Weighted cluster bounds for the ionic Hubbard model on the stub chain at n = 1

Spin-½ electrons move on an infinite one-dimensional lattice with sites A, B and C in each cell. Each cell's bonds, with the far end's cell offset in brackets, are of two types:
  α (backbone): A–B, B–A(1), with t = 1
  β (stubs): A–C, with t = 0.5
Coordination numbers are 3 for A, 2 for B, and 1 for C.

  H = −Σ_bonds t T_ij + Σ_sites [(U/2) q_i² + ε q_i],

with T_ij = Σ_σ (c†_iσ c_jσ + h.c.) and q_i = n_i − 1. Here U = 6; ε = 1 on A; ε = −1 on B and C. There is n = 1 electron per site, and e is the ground-state energy per site. How well do clusters of 2 to 8 sites, and stars, bound e from below?

Bounds are rounded outwards (lower ones down, upper ones up), and levels are rounded down unless marked “about”. Unless stated otherwise, gaps and percentages come from the printed numbers.

Single bonds. Sharing each site's terms equally among its bonds writes H − μ Σ q_i, with μ = −2, as a sum of two-site operators h.
  α, 2 per cell (1 = A, 2 = B): h = −T_12 + q_1² + 1.5 q_2² + q_1 + 0.5 q_2. Its covalent and two ionic singlets form [[0, −√2, −√2], [−√2, 3, 0], [−√2, 0, 2]]. With N = 0 to 4 electrons the lowest levels are 1, 0.5 − 0.5√5 ≥ −0.6181, −1.1249, 1 and 4.
  β, 1 per cell (1 = A, 2 = C): h = −0.5 T_12 + q_1² + 3 q_2² + (q_1 + q_2). Its covalent and even ionic singlets form [[0, −1], [−1, 4]]. The levels are 2, 1 − 0.5√5 ≥ −0.1181, 2 − √5 ≥ −0.2361, 3 − 0.5√5 ≥ 1.8819 and 6.
A cell has ⟨Σ q_i⟩ = 0, so e ≥ [2 × (−1.1249) − 0.2361]/3 ≥ −0.8287.

Stars. Give each site its own terms and half of each of its bonds. Its neighbours then enter through a single orbital 2, with hopping ½√(Σt²).
  A: Σt² = 2 × 1² + 0.5², so h = −0.75 T_12 + 3 q_1² + q_1, with lowest levels 2, −0.25, −0.6636, 2 − 0.25√73 ≥ −0.1361 and 4 for N = 0 to 4.
  B: Σt² = 2 × 1², so h = −√0.5 T_12 + 3 q_1² − q_1, with lowest levels 4, 2 − 1.5√2 ≥ −0.1214, −0.6017, 1 − 0.5√6 ≥ −0.2248 and 2 for N = 0 to 4.
  C: Σt² = 0.5², so h = −0.25 T_12 + 3 q_1² − q_1, with lowest levels 4, 2 − 0.25√65 ≥ −0.0156, −0.0904, 1 − 0.25√17 ≥ −0.0308 and 2 for N = 0 to 4.
So e ≥ [−0.6636 − 0.6017 − 0.0904]/3 = −0.4519.

Upper bounds come from trial states. Uncorrelated sites, filled at random so as to minimize just the on-site terms, have energy 0. A Hartree–Fock state (local spins up to 0.49, a net spin of 0.17 per site) gives e ≤ −0.2631. Matrix-product states of bond dimension 16 and 40 give e ≤ −0.3251 and −0.3254, the last with Sᶻ = 1/2 per cell. A gap is the distance from a lower bound to −0.3254, relative to the energy 0.3254 gained over the uncorrelated sites.

Anderson's clusters. Averaging a ground state over the lattice's symmetries keeps its energy and gives equivalent terms equal means. So if a cluster operator h has the same total coefficient, for each type of term, as one cell of H − μ Σ q_i, then 3e = ⟨h⟩, which is at least the lowest level λ of h over all sectors of particle number and Sᶻ. Each bound has its own best μ, and a cluster's means refer to a mixture of the lowest states of h with the right density. The table gives the lower bound on e when each total is shared equally, and when the shares are optimized. Sites are named by position, so B1 is site B of cell 1.
row | sites | shape | bonds | largest sector | equal weights | optimized | gap | seconds
(a) | A0 B0 C0 | path | 1α 1β | 9 | −0.7152 | −0.7152 | 120% | <0.1
(b) | B0 A1 B1 C1 | star | 2α 1β | 36 | −0.4161 | −0.4161 | 28% | <0.1
(c) | A0 B0 A1 B1 C1 | tree | 3α 1β | 100 | −0.4486 | −0.3749 | 15% | 0.2
(d) | A0 B0 A1 B1 C1 A2 | tree | 4α 1β | 400 | −0.4143 | −0.3513 | 8.0% | 0.3
(e) | A0 B0 A1 B1 C1 A2 B2 | tree | 5α 1β | 1225 | −0.4104 | −0.3453 | 6.1% | 2
(f) | B0 A1 B1 C1 A2 B2 C2 | tree | 4α 2β | 1225 | −0.3798 | −0.3455 | 6.2% | 1
(g) | B0 A1 B1 A2 B2 C2 A3 B3 | tree | 6α 1β | 4900 | −0.3936 | −0.3408 | 4.7% | 10
With equal weights (c) and (g) each lose to some smaller cluster. Optimized, (c) with 5 sites beats every equal-weight row.

Number the sites as listed, from 1. Row (c) has bonds α 12 23 34, β 35. Its optimized weights, at μ = −0.11, round to
  h = −0.36 T_12 − T_23 − 0.64 T_34 − 0.5 T_35 − 0.12 q_1² + 3.12 q_3² + 2.46 q_2² + 0.54 q_4² + 3 q_5² + 0.01 q_1 + 1.1 q_3 − 0.76 q_2 − 0.13 q_4 − 0.89 q_5.
With 0, 1, 2, … electrons the lowest levels are about 9.67, 5.51, 1.78, −0.48, −1.128, −1.124, −1.122, −0.67, 1.09, 3.59, 8.33. The proved minimum gives e ≥ −1.1281/3 ≥ −0.3761. A separate certificate, not shown, has less rounded coefficients, and its own minimum over all particle numbers gives −0.3749.

Row (d) has bonds α 12 23 34 46, β 35. Its optimized weights, at μ = −0.12, round to
  h = −0.48(T_12 + T_46)/2 − 1.52(T_23 + T_34)/2 − 0.5 T_35 + 0.04(q_1² + q_6²)/2 + 2.96 q_3² + 3(q_2² + q_4²)/2 + 3 q_5² + 0.08(q_1 + q_6)/2 + 1.04 q_3 − 0.88(q_2 + q_4)/2 − 0.88 q_5.
The levels are about 9.64, 5.60, 2.59, 0.40, −0.94, −1.053, −1.054, −0.97, −0.82, 0.05, 1.56, 3.91, 8.36. The proved minimum gives e ≥ −1.0541/3 ≥ −0.3514. A separate certificate with less rounded coefficients gives −0.3513.

Row (e) has bonds α 12 23 34 46 67, β 35. In its certificate, at μ = −0.151, h is the sum over rows of the coefficient times the average of the operators.
operators | equal share | mean at equal shares (uncertified) | optimized coefficient, rounded
T_ij on α bonds, total −2:
  T_12 | 1/5 | 1.22 | −0.183
  T_23 | 1/5 | 0.61 | −0.621
  T_34 | 1/5 | 0.89 | −0.726
  T_46 | 1/5 | 0.76 | −0.369
  T_67 | 1/5 | 1.12 | −0.101
q_i² on A, total 3:
  q_1² | 1/3 | 0.13 | −0.011
  q_3² | 1/3 | 0.18 | 2.514
  q_6² | 1/3 | 0.18 | 0.497
q_i² on B, total 3:
  q_2² | 1/3 | 0.17 | 1.186
  q_4² | 1/3 | 0.16 | 1.789
  q_7² | 1/3 | 0.12 | 0.025
q_i on A, total 1.151:
  q_1 | 1/3 | −0.07 | 0.036
  q_3 | 1/3 | −0.07 | 0.897
  q_6 | 1/3 | −0.09 | 0.218
q_i on B, total −0.849:
  q_2 | 1/3 | 0.08 | −0.349
  q_4 | 1/3 | 0.07 | −0.526
  q_7 | 1/3 | 0.06 | 0.026
The terms that leave no choice add −0.5 T_35 + 3 q_5² − 0.849 q_5.
The levels are about 9.55, 5.57, 2.66, 0.60, −0.63, −1.030, −1.037, −1.036, −0.97, −0.90, −0.22, 0.68, 2.22, 4.57, 8.45. The proved minimum gives e ≥ −1.0369/3 ≥ −0.3457. A separate certificate with less rounded coefficients gives −0.3453. Equal weights let ⟨T_12⟩ exceed ⟨T_23⟩ by 0.61, and the optimum brings both to about 0.85.

Reweighting (e) gains 0.0651, or 77% of its gap at equal weights. By the unrounded bounds of separate runs, reweighting only T_ij gives 19% of that gain, only q_i² gives 17% and only q_i gives 2%. Reweighting all but T_ij gives 20%, all but q_i² gives 25% and all but q_i gives 77%.

The gap 0.0199 of (e) splits among the terms of H by the difference of their uncertified means:
term | coefficient per site | mean in the bound | in the best trial state | part of the gap
T_ij on α bonds | −2/3 | 0.8478 | 0.7919 | 0.0373
T_ij on β bonds | −1/6 | 0.3711 | 0.3244 | 0.0078
q_i² on A | 1 | 0.1650 | 0.1510 | −0.0140
q_i² on B | 1 | 0.1513 | 0.1388 | −0.0125
q_i² on C | 1 | 0.0210 | 0.0167 | −0.0043
q_i on A | 1/3 | −0.0833 | −0.0749 | 0.0028
q_i on B | −1/3 | 0.0735 | 0.0668 | 0.0022
q_i on C | −1/3 | 0.0097 | 0.0080 | 0.0006

Result: −0.3408 ≤ e ≤ −0.3254, a gap of 4.7%. The lower bound comes from row (g), by a separate certificate that is not shown. The best mean-field energy found, −0.2631, is too high by 0.0623 to 0.0777.